Quantum Max Cut on a graph with 6 vertices and 13 edges, with weights

On 6 qubits, hᵢⱼ = (1 − SWAPᵢⱼ)/2 projects on a singlet. Bound the top eigenvalue λ of Σ w hᵢⱼ over the 13 edges:
w = 2 on 1–2, 1–3, 1–5, 2–3, 2–5, 3–5, 4–6
w = 1 on 2–4, 2–6, 3–4, 3–6, 4–5, 5–6

Bounds are rounded outwards (lower ones down, upper ones up). Percentages come from the printed bounds, and the share of λ that the matching achieves is rounded down.

Any state's score bounds λ from below. A maximum cut, {1,5,6} | {2,3,4}, misses 1–5, 2–3, 2–4, 3–4, 5–6, and scores 13/2 as a product state. Singlets on the matching 1–5, 2–3, 4–6 leave 1/4 on the other edges, and score 6 + 14/4 = 9.5.

From above, a star of d edges has Σh ≤ (d+1)/2, so the positive parts of 2⟨h⟩ − 1 form a fractional matching. Its dual, yᵢ + yⱼ ≥ w with y = 2 on {4} and 1 on {1,2,3,5} (0 elsewhere), gives λ ≤ (20 + 6)/2 = 13.

Squares of Hermitian operators are nonnegative, and expand by h² = h and {hᵢⱼ, hᵢₖ} = (hᵢⱼ + hᵢₖ − hⱼₖ)/2. Images are under the 12 symmetries generated by (3 5), (4 6) and (2 3).
  (3 − 2(h₁₂ + h₁₃ + h₁₅))² = 9 − 4(h₁₂ + h₁₃ + h₁₅) − 2(h₂₃ + h₂₅ + h₃₅), weight 51
  (5 − 3(h₁₂ + h₂₃ + h₂₅) − (h₂₄ + h₂₆))² = 25 − 9(h₁₂ + h₂₃ + h₂₅) − 4(h₂₄ + h₂₆) − 4.5(h₁₃ + h₁₅ + h₃₅) − 1.5(h₁₄ + h₁₆ + h₃₄ + h₃₆ + h₄₅ + h₅₆) − 0.5h₄₆, weight 6, 3 images
  (8 − 5(h₁₂ + h₂₃ + h₂₅) − (h₂₄ + h₂₆))² = 64 − 25(h₁₂ + h₂₃ + h₂₅) − 7(h₂₄ + h₂₆) − 12.5(h₁₃ + h₁₅ + h₃₅) − 2.5(h₁₄ + h₁₆ + h₃₄ + h₃₆ + h₄₅ + h₅₆) − 0.5h₄₆, weight 6, 3 images
  (3 − 2(h₂₄ + h₂₆ + h₄₆))² = 9 − 6(h₂₄ + h₂₆ + h₄₆), weight 32, 3 images
The weighted sum is ≥ 0, with constant 51×9 + 3×6×25 + 3×6×64 + 3×32×9 = 2925. Dropping non-edges, each coefficient of −h should reach 306w:
  1–2, 1–3, 1–5: 51×4 + 6×9 + 2×6×4.5 + 6×25 + 2×6×12.5 = 612
  2–3, 2–5, 3–5: 51×2 + 2×6×9 + 6×4.5 + 2×6×25 + 6×12.5 = 612
  2–4, 2–6, 3–4, 3–6, 4–5, 5–6: 6×4 + 2×6×1.5 + 6×7 + 2×6×2.5 + 32×6 = 306
  4–6: 6×6×0.5 + 3×32×6 = 594, short by 18
Since h ≤ 1, λ ≤ (2925 + 18)/306 < 9.6177.

Diagonalization certifies 9.49999 ≤ λ ≤ 9.50001. Measured from the lower end, the stars are 37% off and these squares 1.2%. At level k of a hierarchy, a semidefinite program finds the best sum of squares of degree-k polynomials in Paulis or swaps:
  Pauli level 1 (5 moments): λ ≤ 9.7501, 2.6% off
  swap level 1 (13 moments): λ ≤ 9.50001, <0.001% off
  Pauli level 2 (13 moments): λ ≤ 9.50001, <0.001% off
  swap level 2 (16 moments, 0.2 s): λ ≤ 9.50001, <0.001% off

Total spin 3 scores 0. For each lower total spin S, the top eigenvalue, and its bound from swap level 1 with ⟨hS²⟩ = S(S+1)⟨h⟩ imposed:
  S = 2, irrep [5,1], dimension 6 − 1 = 5: 5; bound 5.001
  S = 1, irrep [4,2], dimension 15 − 6 = 9: x/2 ≈ 7.781, where x² − 27x + 178 = 0; bound 7.852
  S = 0, irrep [3,3], dimension 20 − 15 = 5: 9.5; bound 9.501
Only S = 0 has a bound reaching λ.

By the printed squares alone, the matching achieves 9.5/9.6177 ≥ 98.7% of λ.